A wire network of eight cells at flux 1/10 per square

· 1 · · ·
2 3 4 5 6
· 7 8 · ·

Equal digits mark the unit squares of one cell, and thin wires follow the cells' outlines. With f = 1/10 flux quanta per square, bound the lowest eigenvalue λ of (−i d/ds − a)², where a is the vector potential along a wire and junctions are Kirchhoff. In a superconductor, λ sets the Little–Parks shift of Tc.

Bounds are rounded outwards (lower ones down, upper ones up). Percentages come from the printed bounds.

From the picture's lower left corner, the junctions are at A(1, 2), B(2, 2), C(3, 2), D(4, 2), E(1, 1), F(2, 1), G(3, 1), H(4, 1), I(2, 0). A ring of length P whose flux is δ from an integer costs at least (2πδ/P)². Share out each wire's kinetic energy among rings:

cells enclosed | wires | P | flux | level | share | share×level ≥
5 | CD CG DH GH | 4 | 1/10 | π²/400 | 1/6 | 0.0041
6 | DH DH′ | 4 | 1/10 | π²/400 | 1/2 | 0.0123
8 | FG FI GI | 4 | 1/10 | π²/400 | 1/2 | 0.0123
5, 6 | CD CG DH′ GH | 6 | 1/5 | π²/225 | 1/6 | 0.0073
1, 2, 3 | AB′ AE′ BF EF | 8 | 3/10 | 9π²/1600 | 5/6 | 0.0462
3, 4, 7, 8 | AB AE BC CG EI GI | 8 | 2/5 | π²/100 | 1/3 | 0.0328
2, 3, 4, 5, 7 | AB AE′ BC CD DH EI FG FI GH | 12 | 1/2 | π²/144 | 1/6 | 0.0114
3, 4, 5, 6, 7 | AB AE BC CD DH′ EI FG FI GH | 12 | 1/2 | π²/144 | 1/3 | 0.0228
3, 4, 5, 7, 8 | AB AE BC CD DH EI GH GI | 10 | 1/2 | π²/100 | 1/6 | 0.0164

No wire's shares may exceed 1 in all, and each wire collects share×level from every ring through it. The phase θ is for later.

wire | cells beside it | ℓ | θ = 2πf∫x dy | share used | cost per probability
AB | 1, 3 | 1 | 0 | 1 | 0.0328 + 0.0114 + 0.0228 + 0.0164 = 0.0834
AB′ | 1 | 3 | −π/5 | 5/6 | 0.0462
AE | 2, 3 | 1 | −π/5 | 5/6 | 0.0328 + 0.0228 + 0.0164 = 0.0720
AE′ | 2 | 3 | 0 | 1 | 0.0462 + 0.0114 = 0.0576
BC | 4 | 1 | 0 | 1 | 0.0328 + 0.0114 + 0.0228 + 0.0164 = 0.0834
BF | 3, 4 | 1 | −2π/5 | 5/6 | 0.0462
CD | 5 | 1 | 0 | 1 | 0.0041 + 0.0073 + 0.0114 + 0.0228 + 0.0164 = 0.0620
CG | 4, 5 | 1 | −3π/5 | 2/3 | 0.0041 + 0.0073 + 0.0328 = 0.0442
DH | 5, 6 | 1 | −4π/5 | 1 | 0.0041 + 0.0123 + 0.0114 + 0.0164 = 0.0442
DH′ | 6 | 3 | −π | 1 | 0.0123 + 0.0073 + 0.0228 = 0.0424
EF | 3, 7 | 1 | 0 | 5/6 | 0.0462
EI | 7 | 2 | −π/5 | 1 | 0.0328 + 0.0114 + 0.0228 + 0.0164 = 0.0834
FG | 4, 8 | 1 | 0 | 1 | 0.0123 + 0.0114 + 0.0228 = 0.0465
FI | 7, 8 | 1 | −2π/5 | 1 | 0.0123 + 0.0114 + 0.0228 = 0.0465
GH | 5 | 1 | 0 | 1 | 0.0041 + 0.0073 + 0.0114 + 0.0228 + 0.0164 = 0.0620
GI | 8 | 2 | −3π/5 | 1 | 0.0123 + 0.0328 + 0.0164 = 0.0615

The cheapest wire bounds the whole, so λ ≥ 0.0424, set by DH′. From above, London's trial state has constant modulus. If its phase winds (0, 0, 0, 0, 0, 0, 0, 0) times around the cells, its loop currents 2πj obey Kirchhoff's equations, with lengths as resistances and winding − flux as the source:

4j₁ − j₃ = −1/10
4j₂ − j₃ = −1/10
−j₁ − j₂ + 4j₃ − j₄ − j₇ = −1/10
−j₃ + 4j₄ − j₅ − j₈ = −1/10
−j₄ + 4j₅ − j₆ = −1/10
−j₅ + 4j₆ = −1/10
−j₃ + 4j₇ − j₈ = −1/10
−j₄ − j₇ + 4j₈ = −1/10

Thus j ≈ (−0.0451898, −0.0451898, −0.0807590, −0.0729259, −0.0527802, −0.0381951, −0.0597308, −0.0581642), and Σj×(right side) ≈ 0.045293. Times 4π², over the total length 24, this gives λ ≤ 0.07451. The windings (0, 0, 0, 1, 0, 0, 0, 0) give the next-lowest value, 0.3627.

Solving on each wire gives an exact count. The levels below k² number Σ⌊kℓ/π⌋ plus the negative pivots of the Hermitian matrix with diagonal Σ cot kℓ and off-diagonals −Σexp(iθ)/sin kℓ.

Here every kℓ is below π, so only the pivots count.

k | pivots, A to I | count
0.2712 | 9.08, 9.08, 9.25, 6.63, 6.20, 9.10, 8.32, 1.77, 0.0012 | 0
0.2713 | 9.08, 9.07, 9.25, 6.63, 6.20, 9.10, 8.31, 1.77, −0.0041 | 1

The count gives 0.073549 ≤ λ ≤ 0.073604. The rings reach 58% of that upper bound, and London's exceeds it by 1.2%.

The three methods at this and other fields:

flux f | rings' bound, best shares | λ | London's bound | windings
1/20 | 0.0116 | 0.0185 to 0.0186 | 0.0187 | (0, 0, 0, 0, 0, 0, 0, 0)
1/10 | 0.0442 | 0.073549 to 0.073604 | 0.0746 | (0, 0, 0, 0, 0, 0, 0, 0)
1/5 | 0.110 | 0.228 to 0.229 | 0.299 | (0, 0, 0, 0, 0, 0, 0, 0)
3/10 | 0.176 | 0.362 to 0.363 | 0.440 | (0, 0, 1, 0, 0, 0, 0, 0)
2/5 | 0.217 | 0.445 to 0.446 | 0.540 | (0, 0, 1, 0, 1, 0, 0, 1)
1/2 | 0.342 | 0.489 to 0.490 | 0.580 | (0, 0, 1, 0, 1, 0, 0, 1)